Magnetization steps of spins 1 on a sawtooth ring of 6 triangles

All 12 sites have spin s = 1. H = Σ J Sᵢ·Sⱼ over 18 bonds:
J = 1 on the path 1–2–…–12, 1–3, 1–11, 1–12, 3–5, 5–7, 7–9, 9–11
Bound the lowest energy E(S) of each total spin. With M the total Sᶻ, which M are provably the ground state's in H − hM?

Bounds on E(S) are rounded outwards (lower ones down, upper ones up). Gaps, steps and percentages come from the printed numbers.

The polarized state has E(12) = 18×1 = 18. A magnon Σ uᵢS⁻ᵢ lowers this by ε if εuᵢ = Σⱼ J sⱼ(uᵢ − uⱼ). Here Σⱼ J sⱼ is 4 on {1,3,5,7,9,11} and 2 on {2,4,6,8,10,12}, which leads to ε(ε − 2)(ε − 4)(ε − 6)(ε² − 5ε + 3)²(ε² − 7ε + 9)² = 0. The largest ε is 6. With each spin split into 2s spins 1/2, magnons are bosons whose hard cores and SᶻSᶻ repulsion (J > 0) only raise the energy, so E(12 − k) ≥ 18 − 6k, and ε is the saturation field. A mode with this ε has u = 1 on {1,5,9} and −1 on {3,7,11}, and 0 elsewhere.

For S = 6, split H − 2M into solvable pieces, whose minima add up to a lower bound. S(A) sums the spins on the sites A. M′ is a piece's own M:
  0.5 S(1,2,3)² − M′ is least at spin 0: 0.5×0 − 1×0 = 0; likewise S(1,11,12)², S(3,4,5)², S(5,6,7)², S(7,8,9)² and S(9,10,11)²
The pieces' fields total 2×1 = 2 on 1, 3, 5, 7, 9, 11; 1 on 2, 4, 6, 8, 10, 12. The field missing on single spins costs at most 6×1×1 = 6. Subtract the squares' s(s+1) terms, 18. The sum is −6 − 18 = −24, so at M = S, E(S) ≥ −24 + 2S.

A moment bound minimizes ⟨H⟩ requiring only ⟨O†O⟩ ≥ 0 for spin polynomials O of a given degree (at degree 3, scalars and vectors on connected sites), and that S² acts as S(S+1) in the moments used. From degree 2 it also uses two facts about a sector's lowest state: ⟨[H, Sᵢ·Sⱼ×Sₖ]⟩ = 0, and ⟨[O, [H, O]]⟩ ≥ 0 for O = Σ c Sᵢ·Sⱼ. At S = 6 the sizes are 9 (<0.1 s), 223 (0.2 s) and 798 (0.9 s) moments. Certified bounds on E(S), with the pieces retuned for each S:
S | multiplets | magnons ≥ | pieces ≥ | degree 1 ≥ | degree 2 ≥ | degree 3 ≥ | trial ≤
11 | 11 | 12.000 | 12.000 | −0.497 | 11.756 | 11.999 | 12.000
10 | 66 | 6.000 | 6.000 | −4.999 | 6.174 | 6.426 | 6.452
9 | 274 | 0.000 | 0.000 | −8.833 | 1.248 | 1.516 | 1.597
8 | 869 | −6.000 | −4.000 | −12.001 | −3.019 | −2.750 | −2.640
7 | 2211 | −12.000 | −8.000 | −14.500 | −6.633 | −6.391 | −6.239
6 | 4642 | −18.000 | −12.000 | −16.331 | −9.591 | −9.398 | −9.289
5 | 8162 | −24.000 | −14.000 | −17.492 | −11.683 | −11.304 | −10.982
4 | 12,078 | −30.000 | −16.000 | −17.983 | −13.094 | −12.679 | −12.339
3 | 14,938 | −36.000 | −18.000 | −18.001 | −14.000 | −13.585 | −13.302
2 | 15,026 | −42.000 | −18.000 | −18.001 | −14.476 | −13.999 | −13.499
1 | 11,298 | −48.000 | −18.000 | −18.001 | −14.627 | −14.181 | −13.814
0 | 4213 | −54.000 | −18.000 | −18.001 | −14.624 | −14.228 | −14.035

Relative to the spectrum's width, about 18 + 14.035 = 32.035, the worst gaps to the trial energies are 125% for magnons (at S = 0), 15% for pieces (at S = 3), 39% for degree 1 (at S = 11), 3.0% for degree 2 (at S = 2) and 1.6% for degree 3 (at S = 2).

M = S is lowest wherever its trial energy − hS is below the lower bound − hS′ of every other spin S′. That proves these steps below saturation:
  M = 6 between h = −9.289 + 11.304 = 2.015 and −6.391 + 9.289 = 2.898
  M = 7 between h = −6.239 + 9.398 = 3.159 and −2.75 + 6.239 = 3.489
  M = 8 between h = −2.64 + 6.391 = 3.751 and 1.516 + 2.64 = 4.156
  M = 9 between h = 1.597 + 2.75 = 4.347 and 6.426 − 1.597 = 4.829
  M = 10 between h = 6.452 − 1.516 = 4.936 and 12 − 6.452 = 5.548
  M = 11 between h = 12 − 6.426 = 5.574 and 18 − 12 = 6
The widest of these, at 1/2 of the full M, spans 15% of the saturation field. The table leaves M = 0, 1, 2, 3, 4 and 5 undecided.